A parabolic quantum dot with Dresselhaus coupling in a magnetic field

An electron in the continuum plane has H = ½π² + 18r² + 1.25(σ_xπ_x − σ_yπ_y) − 0.25σ_z, with π = p + 1.75(−y, x) for a field B = 3.5, Pauli matrices σ and ħ = m = e = 1. Enclose E, the lowest level with J = L_z − σ_z/2 = −1/2.

Bounds, including intermediate ones, are rounded outwards (lower ones down, upper ones up). Relative gaps and percentages come from the printed numbers.

The Fock–Darwin frequencies are Ω = √(36 + 3.0625) = 6.25 and Ω ± B/2 = 8 and 4.5. With n₊ and n₋ circular quanta, L_z = n₊ − n₋ and the energy is 6.25 + 8n₊ + 4.5n₋ − 0.25σ_z. The coupling raises n₊ while turning ↓ to ↑, with the squared element (1.25·8)²(n₊ + 1)/6.25 = 16(n₊ + 1), and raises n₋ while turning ↑ to ↓, with 5.0625(n₋ + 1). The sector is a chain with energies aᵢ and bonds bᵢ from i to i + 1:
i | n₊, n₋, spin | aᵢ | bᵢ²
0 | 0, 0, ↑ | 6 | 5.0625
1 | 0, 1, ↓ | 11 | 16
2 | 1, 1, ↑ | 18.5 | 81/8
3 | 1, 2, ↓ | 23.5 | 32
4 | 2, 2, ↑ | 31 | 15.1875
5 | 2, 3, ↓ | 36 | 48
6 | 3, 3, ↑ | 43.5 | 20.25
7 | 3, 4, ↓ | 48.5 | 64

Read as a gauge field, the coupling costs 1.5625, and the diamagnetic inequality gives H ≥ 6 − 1.5625 − 0.25 = 4.1875. Completing a square on each mode instead leaves 6.25 + 0.25 − 2 for ↓ and 6.25 − 0.25 − 1.125 for ↑, so H ≥ 4.5.

Cutting the chain gives upper bounds. For lower bounds, Cauchy–Schwarz trades each bond b of the tail for shifts −w and −b²/w of its two sites. If the tail then stays above ε, there are at most as many levels below ε as negative pivots dᵢ = aᵢ − ε − bᵢ²/dᵢ₊₁.

Keep 3 sites, with w alternating between 0.59 and 1.3 from b₂ on. Site 3 becomes 23.5 − 1.3 − (81/8)/0.59 ≥ 5.0389, and site 4 becomes 31 − 0.59 − 32/1.3 ≥ 5.7946. Every two sites these rise by 3.9 and 0.19. At ε = 4.9489:
  d₂ = 13.5511 − 0.59 ≈ 12.9611
  d₁ = 6.0511 − 16/12.9611 ≈ 4.816637
  d₀ = 1.0511 − 5.0625/4.816637 ≈ 0.000055
With no negative pivots, E ≥ 4.9489. The plain cut at ε = 4.9584 has
  d₂ = 13.5416
  d₁ = 6.0416 − 16/13.5416 ≈ 4.860056
  d₀ = 1.0416 − 5.0625/4.860056 ≈ −0.000055
With one negative pivot, E ≤ 4.9584.

Keep 6 sites, with w alternating between 1.3 and 0.48 from b₅ on. Site 6 becomes 43.5 − 0.48 − 48/1.3 ≥ 6.09692307, and site 7 becomes 48.5 − 1.3 − 20.25/0.48 ≥ 5.01250000. Every two sites these rise by 0.19 and 2.0. At ε = 4.94902312:
  d₅ = 31.05097688 − 1.3 ≈ 29.750977
  d₄ = 26.05097688 − 15.1875/29.750977 ≈ 25.5404894
  d₃ = 18.55097688 − 32/25.5404894 ≈ 17.29806432
  d₂ = 13.55097688 − (81/8)/17.29806432 ≈ 12.965651273
  d₁ = 6.05097688 − 16/12.965651273 ≈ 4.8169470836
  d₀ = 1.05097688 − 5.0625/4.8169470836 ≈ 0.0000000035
With no negative pivots, E ≥ 4.94902312. The plain cut at ε = 4.94902372 has
  d₅ = 31.05097628
  d₄ = 26.05097628 − 15.1875/31.051 ≈ 25.56186
  d₃ = 18.55097628 − 32/25.56186 ≈ 17.299111
  d₂ = 13.55097628 − (81/8)/17.299111 ≈ 12.9656861
  d₁ = 6.05097628 − 16/12.9656861 ≈ 4.816949798
  d₀ = 1.05097628 − 5.0625/4.816949798 ≈ −0.0000000042
With one negative pivot, E ≤ 4.94902372.

In exact arithmetic, with gaps relative to the oscillator energy 6.25:
sites | first w | lower | upper | relative gap | seconds
1 | 1.1 | 4.8 | 6.1 | 0.21 | 0.03
2 | 1.3 | 4.93 | 5.14 | 0.034 | 0.04
3 | 0.59 | 4.9489 | 4.9584 | 0.0015 | 0.04
4 | 1.3 | 4.94899 | 4.94969 | 1.1e-4 | 0.04
5 | 0.52 | 4.949022 | 4.949038 | 2.6e-6 | 0.04
6 | 1.3 | 4.94902312 | 4.94902372 | 9.6e-8 | 0.04

The eigenstate's weights on sites 0 to 5 are about 0.8067, 0.1760, 0.0167, 5.7e-4, 2.8e-5 and 4.8e-7 (uncertified). They give ⟨σ_z⟩ ≈ 0.647. Second-order perturbation theory from site 0 gives 6 − 5.0625/5 ≈ 4.9875, which is above the best upper bound by 0.62% of 6.25.

The lowest level at six values of J:
J | without the coupling | lower | upper
3/2 | 14.5 | 11.37741 | 11.37742
1/2 | 6.5 | 4.70263 | 4.70264
−1/2 | 6 | 4.94902 | 4.94903
−3/2 | 10.5 | 8.69674 | 8.69675
−5/2 | 15 | 12.57672 | 12.57673
−7/2 | 19.5 | 16.53640 | 16.53641
Of these, J = 1/2 is the lowest. Any other J has n₊ ≥ 2 or n₋ ≥ 4, so its quanta carry at least 16. Completing squares with a share 0.35 of that energy absorbs the coupling, and leaves at least 6.25 + 0.65·16 + min(0.25 − 2/0.35, −0.25 − 1.125/0.35) ≥ 11.185, so J = 1/2 is the ground state.